Ground-state bootstrap of a soft mode with three components

On the whole of ℝ³, with ħ = 1, H = ½(p_x² + p_y² + p_z²) + V and
  V = 0.5(x² + y² + z²) + 0.25(x² + y² + z²)² − 0.5(x²y² + x²z² + y²z²) + 0.1(x² + y² + z²)³ − 3(x + y + z).
Bound the ground energy E₀ on both sides.

Bounds, including derived ones, are rounded outwards (lower ones down, upper ones up). Widths, growth factors and percentages come from the printed numbers, and keep two significant digits.

Expanded, V = 0.1x⁶ + 0.3x⁴y² + 0.3x⁴z² + 0.3x²y⁴ + 0.6x²y²z² + 0.3x²z⁴ + 0.1y⁶ + 0.3y⁴z² + 0.3y²z⁴ + 0.1z⁶ + 0.25x⁴ + 0.25y⁴ + 0.25z⁴ + 0.5x² + 0.5y² + 0.5z² − 3x − 3y − 3z. The ground state is invariant under (y, z) → (z, y) and (x, y) → (y, x). The partial derivatives of V are
  V_x = 0.6x⁵ + 1.2x³y² + 1.2x³z² + 0.6xy⁴ + 1.2xy²z² + 0.6xz⁴ + x³ + x − 3
  V_y = 0.6x⁴y + 1.2x²y³ + 1.2x²yz² + 0.6y⁵ + 1.2y³z² + 0.6yz⁴ + y³ + y − 3
  V_z = 0.6x⁴z + 1.2x²y²z + 1.2x²z³ + 0.6y⁴z + 1.2y²z³ + 0.6z⁵ + z³ + z − 3
Stationarity, ⟨[H, O]⟩ = 0, gives
  O = xp_x: ⟨p_x²⟩ = 0.6⟨x⁶⟩ + 1.2⟨x⁴y²⟩ + 1.2⟨x⁴z²⟩ + 0.6⟨x²y⁴⟩ + 1.2⟨x²y²z²⟩ + 0.6⟨x²z⁴⟩ + ⟨x⁴⟩ + ⟨x²⟩ − 3⟨x⟩
  O = p_x: 0.6⟨x⁵⟩ + 1.2⟨x³y²⟩ + 1.2⟨x³z²⟩ + 0.6⟨xy⁴⟩ + 1.2⟨xy²z²⟩ + 0.6⟨xz⁴⟩ + ⟨x³⟩ + ⟨x⟩ − 3 = 0
So E₀ = ⟨ε⟩, with ε = 0.4x⁶ + 1.2x⁴y² + 1.2x⁴z² + 1.2x²y⁴ + 2.4x²y²z² + 1.2x²z⁴ + 0.4y⁶ + 1.2y⁴z² + 1.2y²z⁴ + 0.4z⁶ + 0.75x⁴ + 0.75y⁴ + 0.75z⁴ + x² + y² + z² − 4.5x − 4.5y − 4.5z.

Every state has ⟨O†O⟩ ≥ 0, and the ground state also has ⟨O†[H, O]⟩ ≥ 0, as O cannot lower its energy.

Give weight 1 to x, y and z and weight 3 to each momentum. Both conditions, for all O up to a total weight, and stationarity, for products of two such O, form a semidefinite program in the moments. Its least and greatest ⟨H⟩ bound E₀, and its duals are checked exactly. The width between the bounds is relative to the zero-point energy, E₀ − min V ≈ 4.03.

constraints | free moments | lower | upper | width | seconds
⟨V⟩ with position moments only | 22 | −5.2258 | none | — | 0.04
weight 3, without ⟨O†[H, O]⟩ ≥ 0 | 21 | −1.234 | none | — | 0.06
weight 3 (23 operators) | 28 | −1.234 | −0.82 | 0.10 | 0.1
weight 4 (47 operators) | 62 | −1.1968 | −1.1936 | 7.9×10⁻⁴ | 1
weight 5 (86 operators) | 114 | −1.1949286 | −1.194872 | 1.4×10⁻⁵ | 5
weight 6 (150 operators) | 183 | −1.19491960 | −1.19491899 | 1.5×10⁻⁷ | 31

Trial states give E₀ ≤ −1.121 (Hartree product) and E₀ ≤ −1.19491931 (24 oscillator states a variable). The bootstrap's upper bound passes the first at weight 4.

With constraints left out at weight 4, each bound's distance from the opposite end of the best interval, [−1.19491960, −1.19491931], grows by the factor in brackets:

restriction | lower | upper
no O above weight 3 mixes variables | −1.213 (×9.6) | −1.120 (×57)
no O above weight 3 mixes three variables | −1.1970 (×1.1) | −1.1935 (×1.1)
⟨O†O⟩ only without momenta | −2.57 (×730) | −1.137 (×44)
⟨O†[H, O]⟩ ≥ 0 only to weight 3, stationarity kept | −1.1976 (×1.4) | −1.1913 (×2.7)
⟨O†O⟩ only to weight 3 | −1.233 (×20) | −1.07 (×95)

The same constraints bound other means. The further columns are uncertified.

mean of | certified at weight 4 | a loose optimum at weight 3, without ⟨O†[H, O]⟩ ≥ 0 | Hartree product state
x | [0.61623, 0.61678] | 0.62 | 0.61
x² | [0.57620, 0.57690] | 0.58 | 0.56
xy | [0.36146, 0.36222] | 0.36 | 0.37
x⁴ | [0.6633, 0.6658] | 0.68 | 0.62
p_x² | [1.3415, 1.3442] | 1.32 | 1.36

O = y − z − 0.08xy + 0.08xz − 0.14y² + 0.14z² + 0.02xy² − 0.02xz² has zero mean, ⟨O[H, O]⟩ ≤ 0.642 and ⟨O²⟩ ≥ 0.2788, so E₁ − E₀ ≤ 2.303 (diagonalization gives 2.297). The variance of x is at least 0.195, so the dipole sum rule makes its polarizability at least 4 × 0.195² ≥ 0.152. A Gaussian with variances 0.18, 0.18 and 0.18, centred at (0.6, 0.6, 0.6), gives E₀ ≤ −1.049, above the best upper bound by 3.6% of the zero-point energy.